Binary alloy on the square lattice, with V₁, V₂, V₃ and V₅

The infinite square lattice consists of the integer points (x, y), with metric R² = x² + y². Each site has an occupation n = 0 or 1, and H = Σ V nᵢnⱼ, counting each pair once, with couplings labelled by symmetry class. A solute atom has n = 1, and a host atom n = 0.

class | R² | example | pairs per site
1 | 1 | (0,0) to (1,0) | 2
2 | 2 | (0,0) to (1,1) | 2
3 | 4 | (0,0) to (2,0) | 2
5 | 8 | (0,0) to (2,2) | 2

Bound the least energy per site E₀ at each concentration θ from 0 to 1/2, for (V₁, V₂, V₃, V₅) = (6, −3, 4, 1), (8, −4, 2, 1), (6, −1, 1, 1) and (5, 1, 1, 1).

With spatial averages θ = ⟨n⟩ and P = ⟨nᵢnⱼ⟩, the energy per site is E = 2V₁P₁ + 2V₂P₂ + 2V₃P₃ + 2V₅P₅. An inequality that holds in every state of a small cluster can be averaged over all the cluster's symmetry images. That makes it a linear constraint on these moments in any configuration, periodic or not. Below, a, b, c, … are the values on a cluster's sites, in order, and brackets give the classes of their pairs. Coexisting domains of two structures attain the chord between their points (θ, E). Kanamori's method proves a chord to be E₀ by writing E minus the chord as a sum of nonnegative terms.

For (6, −3, 4, 1), E = 12P₁ − 6P₂ + 8P₃ + 2P₅. A search of periodic cells suggests these structures, with moments (θ, P₁, P₂, P₃, P₅):
I: the pure host; (0, 0, 0, 0, 0); E = 0
II: solute atoms only where x − y ≡ 0 mod 3 (3-site cell); (1/3, 0, 1/6, 0, 1/6); E = −2/3
III: solute atoms only where x − y ≡ 0, 2 mod 5 (5-site cell); (2/5, 0, 3/10, 1/5, 1/5); E = 1/5
IV: solute atoms only where x − y ≡ 0, 1, 3, 6 mod 8 (8-site cell); (1/2, 1/8, 3/8, 1/4, 1/4); E = 7/4

On the 4-site cluster a (0,0), b (2,0), c (1,1), d (0,2) [ac, bc, cd in class 2; ab, ad in 3; bd in 5], the integer N = a+b−c+d has ⟨N⟩ = 2θ and ⟨N²⟩ = 4θ − 6P₂ + 4P₃ + 2P₅, so N(N−1) ≥ 0 gives L₁ = θ − 3P₂ + 2P₃ + P₅ ≥ 0.
Chord I–II is exact, as E + 2θ = 2L₁ + 12P₁ + 4P₃ ≥ 0.
On the straight row a (0,0), b (1,0), c (2,0) [ab, bc in 1; ac in 3], (a+b+c−1)(a+b+c−2) ≥ 0 gives L₂ = 1 − 3θ + 2P₁ + P₃ ≥ 0.
On the square a (0,0), b (1,0), c (0,1), d (1,1) [ab, ac, bd, cd in 1; ad, bc in 2], N = a+b+c+d has ⟨N⟩ = 4θ and ⟨N²⟩ = 4θ + 8P₁ + 4P₂, so (N−1)(N−2) ≥ 0 gives L₃ = 1 − 4θ + 4P₁ + 2P₂ ≥ 0.
On the centred square a (0,0), b (2,0), c (1,1), d (0,2), e (2,2) [ac, bc, cd, ce in 2; ab, ad, be, de in 3; ae, bd in 5], N = a+b−2c+d+e has ⟨N⟩ = 2θ and ⟨N²⟩ = 8θ − 16P₂ + 8P₃ + 4P₅, so N(N−1) ≥ 0 gives L₄ = 3θ − 8P₂ + 4P₃ + 2P₅ ≥ 0.
Chord II–III is exact, as E − (13θ − 5) = 4L₂ + L₃ + L₄ ≥ 0.
On (0,0), (1,1), (2,2) [ab, bc in 2; ac in 5], (a−b+c)(a−b+c−1) ≥ 0 gives L₅ = θ − 2P₂ + P₅ ≥ 0.
Chord III–IV is exact, as E − ((31/2)θ − 6) = 6L₂ + (1/2)L₄ + L₅ ≥ 0.

The formation energies E − 16θ are −6 (II), −31/5 (III) and −25/4 (IV). A linear program at fixed θ also bounds E₀, starting from the range that the one-site moment leaves each term alone (Fréchet's inequalities). The table gives its bound at the θ of II, III and IV as larger clusters are admitted, and the worst gap there, relative to the 22/9 by which II beats a random arrangement with the same θ, which has E = 16/9.

θ | 1/3 | 2/5 | 1/2 | gap
each term alone (Fréchet) | −2 | −12/5 | −3 | 194%
plus L on ≤ 3 sites | −4/3 | −2/5 | 1 | 31%
plus L on ≤ 4 sites | −2/3 | 0 | 3/2 | 10%
plus L on ≤ 5 sites | −2/3 | 1/5 | 7/4 | 0

For (8, −4, 2, 1), E = 16P₁ − 8P₂ + 4P₃ + 2P₅. The candidates are:
I: θ = 0, E = 0
III: θ = 2/5, E = −6/5
V: solute atoms only where x + y ≡ 0 mod 2 (2-site √2×√2 cell); (1/2, 0, 1/2, 1/2, 1/2); E = −1

Chord I–III is exact, as E + 3θ = L₄ + 16P₁ ≥ 0.
On (0,0), (2,0), (1,1) [ac, bc in 2; ab in 3], (a+b−c)(a+b−c−1) ≥ 0 gives L₆ = θ − 2P₂ + P₃ ≥ 0.
Chord III–V is exact, as E − (2θ − 2) = 2L₂ + 2L₅ + 2L₆ + 12P₁ ≥ 0.
The formation energies E − 14θ are −34/5 (III) and −8 (V). At θ = 1/2 the linear program's bound, with Fréchet's inequalities always kept, drops from −1 to −3/2 without L₅. No other single L matters there.

For (6, −1, 1, 1), E = 12P₁ − 2P₂ + 2P₃ + 2P₅. The candidates are:
I: θ = 0, E = 0
VI: solute atoms only where 3x + 2y ≡ 0, 1, 5, 6 mod 13 (13-site √13×√13 cell); (4/13, 0, 2/13, 1/13, 0); E = −2/13
VII: solute atoms only where 3x + 2y ≡ 0, 1, 5, 6 mod 12 (12-site cell); (1/3, 0, 1/6, 1/8, 0); E = −1/12
III: θ = 2/5, E = 1/5
V: θ = 1/2, E = 1

On the sites of L₄, N = a+b−c+d+e has ⟨N⟩ = 3θ and ⟨N²⟩ = 5θ − 8P₂ + 8P₃ + 4P₅, so N(N−1) ≥ 0 gives L₇ = θ − 4P₂ + 4P₃ + 2P₅ ≥ 0.
Chord I–VI is exact, as E + (1/2)θ = (1/2)L₇ + 12P₁ + P₅ ≥ 0.
On a (0,0), b (1,0), c (2,0), d (0,1), e (1,1), f (2,1), g (0,2), k (1,2), l (2,2), add these lines, whose means follow the arrows:
  5e − (b + d + f + k) − 3(a + c + g + l) → −11θ
  3(ab + ad + bc + cf + dg + fl + gk + kl) + be + de + ef + ek → 28P₁
  bd + bf + dk + fk − 3(ae + ce + eg + el) → −8P₂
  3(ac + ag + cl + gl) − 2(bk + df) → 8P₃
  3(al + cg) → 6P₅
Over 2⁹ states the least sum is −4, so L₈ = 4 − 11θ + 28P₁ − 8P₂ + 8P₃ + 6P₅ ≥ 0.
Chord VI–VII is exact, as E − ((11/4)θ − 1) = (1/4)L₈ + 5P₁ + (1/2)P₅ ≥ 0.
Chord VII–III is exact, as E − ((17/4)θ − 3/2) = (1/2)L₃ + (1/2)L₅ + (1/4)L₈ + 3P₁ ≥ 0.
Chord III–V is exact, as E − (8θ − 3) = 2L₂ + L₃ + 2L₅ + 4P₁ ≥ 0.
The formation energies E − 14θ are −58/13 (VI), −19/4 (VII), −27/5 (III) and −6 (V). At θ = 1/2 the linear program's bound drops from 1 to 1/2 without L₃ and 1/2 without L₅. No other single L matters there.

For (5, 1, 1, 1), E = 10P₁ + 2P₂ + 2P₃ + 2P₅. The candidates are:
I: θ = 0, E = 0
VIII: solute atoms only where 2x − y ≡ 0 mod 5 (5-site √5×√5 cell); (1/5, 0, 0, 0, 0); E = 0
IX: solute atoms only where 2x − y ≡ 0, 3 mod 8 (8-site cell); (1/4, 0, 1/16, 0, 0); E = 1/8
X: solute atoms only where 2x − y ≡ 0, 3 mod 7 (7-site cell); (2/7, 0, 1/14, 1/14, 0); E = 2/7
VII: θ = 1/3, E = 7/12
XI: solute atoms only where 2x + y ≡ 0, 1 mod 4 (4-site cell); (1/2, 1/8, 1/4, 1/4, 0); E = 9/4

Chord I–VIII is exact, as E = 10P₁ + 2P₂ + 2P₃ + 2P₅ ≥ 0.
On the centred square a (0,−1), b (−1,0), c (0,0), d (1,0), e (0,1) [ac, bc, cd, ce in 1; ab, ad, be, de in 2; ae, bd in 3], N = a+b+c+d+e has ⟨N⟩ = 5θ and ⟨N²⟩ = 5θ + 8P₁ + 8P₂ + 4P₃, so (N−1)(N−2) ≥ 0 gives L₉ = 1 − 5θ + 4P₁ + 4P₂ + 2P₃ ≥ 0.
Chord VIII–IX is exact, as E − ((5/2)θ − 1/2) = (1/2)L₉ + 8P₁ + P₃ + 2P₅ ≥ 0.
On the sites of L₈, add:
  −(b + d + e + f + k) − 3(a + c + g + l) → −17θ
  3(ab + ad + bc + cf + dg + fl + gk + kl) + be + de + ef + ek → 28P₁
  bd + bf + dk + fk → 4P₂
  3(ac + ag + cl + gl) − 2(bk + df) → 8P₃
  3(al + cg) → 6P₅
Over 2⁹ states the least sum is −4, so L₁₀ = 4 − 17θ + 28P₁ + 4P₂ + 8P₃ + 6P₅ ≥ 0.
Chord IX–X is exact, as E − ((9/2)θ − 1) = (1/3)L₉ + (1/6)L₁₀ + 4P₁ + P₅ ≥ 0.
Chord X–VII is exact, as E − ((25/4)θ − 3/2) = (1/2)L₃ + (1/4)L₁₀ + P₁ + (1/2)P₅ ≥ 0.
On a (1,−1), b (0,0), c (1,0), d (2,0), e (−1,1), f (0,1), g (1,1), k (2,1), l (3,1), m (0,2), o (1,2), p (2,2), r (1,3), add:
  −(b + d + m + p) − 2(a + c + e + f + k + l + o + r) − 6g → −26θ
  2(ac + cg + ef + fg + gk + go + kl + or) + bc + bf + cd + dk + fm + kp + mo + op → 24P₁
  −(cf + ck + fo + ko) → −4P₂
  2(ag + co + eg + fk + gl + gr) → 12P₃
  2(ae + al + er + lr) + bp + dm → 10P₅
Over 2¹³ states the least sum is −8, so L₁₁ = 4 − 13θ + 12P₁ − 2P₂ + 6P₃ + 5P₅ ≥ 0.
On a cluster of 16 sites, optimized weights (not listed), checked on all 2¹⁶ states, give L₁₂ = 34 − 123θ + 120P₁ + 8P₂ + 46P₃ + 34P₅ ≥ 0.
Chord VII–XI is not proved: E − (10θ − 155/56) = (11/8)L₃ + (1/4)L₅ + (11/56)L₁₁ + (1/56)L₁₂ + (9/56)P₅ ≥ 0 falls 1/56 short, at moments (11/28, 5/112, 11/56, 9/56, 0) for which no structure was found.
The formation energies E − 16θ are −16/5 (VIII), −31/8 (IX), −30/7 (X), −19/4 (VII) and −23/4 (XI). At θ = 1/2 the linear program's bound drops from 9/4 to 99/68 without L₃ and 149/68 without L₅. No other single L matters there.

The searches whose results were kept took 2 s.